Spectral gap of a quantum graph with 13 vertices and 19 wires

The wires are AB, AD, AE, BC, BG, BK, CE, CL, DF, DG, EK, FI, FJ, GH, GK, HI, HK, IJ, JM of length 1. The Hamiltonian is −d²/dx², with ψ continuous and outgoing slopes that add up to zero at each vertex, so λ₁ = 0. Bound the gap λ₂. Which wire's length matters most?

Bounds are rounded outwards (lower ones down, upper ones up). Percentages and ratios come from the printed bounds.

Cutting CL or JM disconnects the graph, so rearrangement compares it only with an interval of the same length 19 (Nicaise): λ₂ ≥ π²/361 ≥ 0.0273.

From above, take ψ linear on each wire, with A = −3, B = −4, C = −7, D = 1, E = −5, F = 7, G = −2, H = 1, I = 7, J = 10, K = −3, L = −8, M = 12.

wire | ℓ | ∫ψ′² | ∫ψ | ∫ψ²
AB | 1 | 1 | −7/2 | 37/3
AD | 1 | 16 | −1 | 7/3
AE | 1 | 4 | −4 | 49/3
BC | 1 | 9 | −11/2 | 31
BG | 1 | 4 | −3 | 28/3
BK | 1 | 1 | −7/2 | 37/3
CE | 1 | 4 | −6 | 109/3
CL | 1 | 1 | −15/2 | 169/3
DF | 1 | 36 | 4 | 19
DG | 1 | 9 | −1/2 | 1
EK | 1 | 4 | −4 | 49/3
FI | 1 | 0 | 7 | 49
FJ | 1 | 9 | 17/2 | 73
GH | 1 | 9 | −1/2 | 1
GK | 1 | 1 | −5/2 | 19/3
HI | 1 | 36 | 4 | 19
HK | 1 | 16 | −1 | 7/3
IJ | 1 | 9 | 17/2 | 73
JM | 1 | 4 | 11 | 364/3
all | 19 | 173 | 1/2 | 1673/3

With its mean removed, λ₂ ≤ 173/(1673/3 − (1/2)²/19) = 39444/127145 ≤ 0.3103.

On all such functions, ∫ψ′² − 0.3∫ψ² has the diagonal (2.7, 3.6, 2.7, 2.7, 2.7, 2.7, 3.6, 2.7, 2.7, 2.7, 3.6, 0.9, 0.9) and the off-diagonals −1.05 for ℓ = 1. Of its pivots 2.70, 3.19, 2.35, 2.23, 1.52, 2.17, 2.12, 2.18, 1.47, 0.174, −41.2, 0.510, 0.028, one is negative, so these functions' gap exceeds 0.3. The rest of a general ψ vanishes at the vertices, adds its energy without a cross term, and costs at least π². By Cauchy–Schwarz, 1/λ₂ ≤ 1/0.3 + 1/π², so λ₂ ≥ 0.2911. Dividing the wires into equal elements, the same two arguments give:

length | nodes | lower | upper | width/upper | time
1 | 13 | 0.2977 | 0.3071 | 3.1% | 2 ms
1/2 | 32 | 0.2990 | 0.3014 | 0.80% | 3 ms
1/4 | 70 | 0.29938 | 0.29996 | 0.19% | 6 ms
1/8 | 146 | 0.29945 | 0.29961 | 0.053% | 20 ms

On a wire of length ℓ, a solution of energy k² is fixed by its end values, which allows an exact count. The number of levels below k² is Σ⌊kℓ/π⌋ plus the number of negative Gaussian pivots of the vertex matrix with diagonal Σ cot kℓ and off-diagonals −1/sin kℓ.

Here every kℓ is below π, so only the pivots count.

k | pivots, A to M | count
0.54725 | 4.92, 5.81, 4.29, 4.06, 2.75, 3.94, 3.82, 3.96, 2.64, 0.174, −146, 0.910, 1.7×10⁻⁵ | 1
0.54726 | 4.92, 5.81, 4.29, 4.06, 2.75, 3.94, 3.82, 3.96, 2.64, 0.173, −147, 0.910, −6.7×10⁻⁵ | 2

The count alone gives 0.299482 ≤ λ₂ ≤ 0.299494, and its lower bound is 11 times the first one.

Shortening a wire cannot lower λ₂. Here each in turn loses a length of 1/2.

wire | trial ψ at its vertices | new λ₂ ≥ | new λ₂ ≤ | change of midpoint
DF | 1, 7 | 0.34609 | 0.34610 | +16%
HI | 1, 7 | 0.34412 | 0.34413 | +15%
AD | −3, 1 | 0.31843 | 0.31844 | +6.3%
HK | 1, −3 | 0.31714 | 0.31716 | +5.9%
BC | −4, −7 | 0.31336 | 0.31337 | +4.6%
DG | 1, −2 | 0.30556 | 0.30557 | +2.0%
FJ | 7, 10 | 0.33110 | 0.33111 | +11%
GH | −2, 1 | 0.30690 | 0.30691 | +2.5%
IJ | 7, 10 | 0.33085 | 0.33086 | +10%
AE | −3, −5 | 0.30761 | 0.30762 | +2.7%
BG | −4, −2 | 0.31025 | 0.31026 | +3.6%
CE | −7, −5 | 0.31168 | 0.31169 | +4.1%
EK | −5, −3 | 0.30875 | 0.30876 | +3.1%
JM | 10, 12 | 0.33417 | 0.33418 | +12%
AB | −3, −4 | 0.30454 | 0.30455 | +1.7%
BK | −4, −3 | 0.30524 | 0.30525 | +1.9%
CL | −7, −8 | 0.31350 | 0.31351 | +4.7%
GK | −2, −3 | 0.30298 | 0.30299 | +1.2%
FI | 7, 7 | 0.31326 | 0.31327 | +4.6%

Among these, the largest rise is 16%, for DF.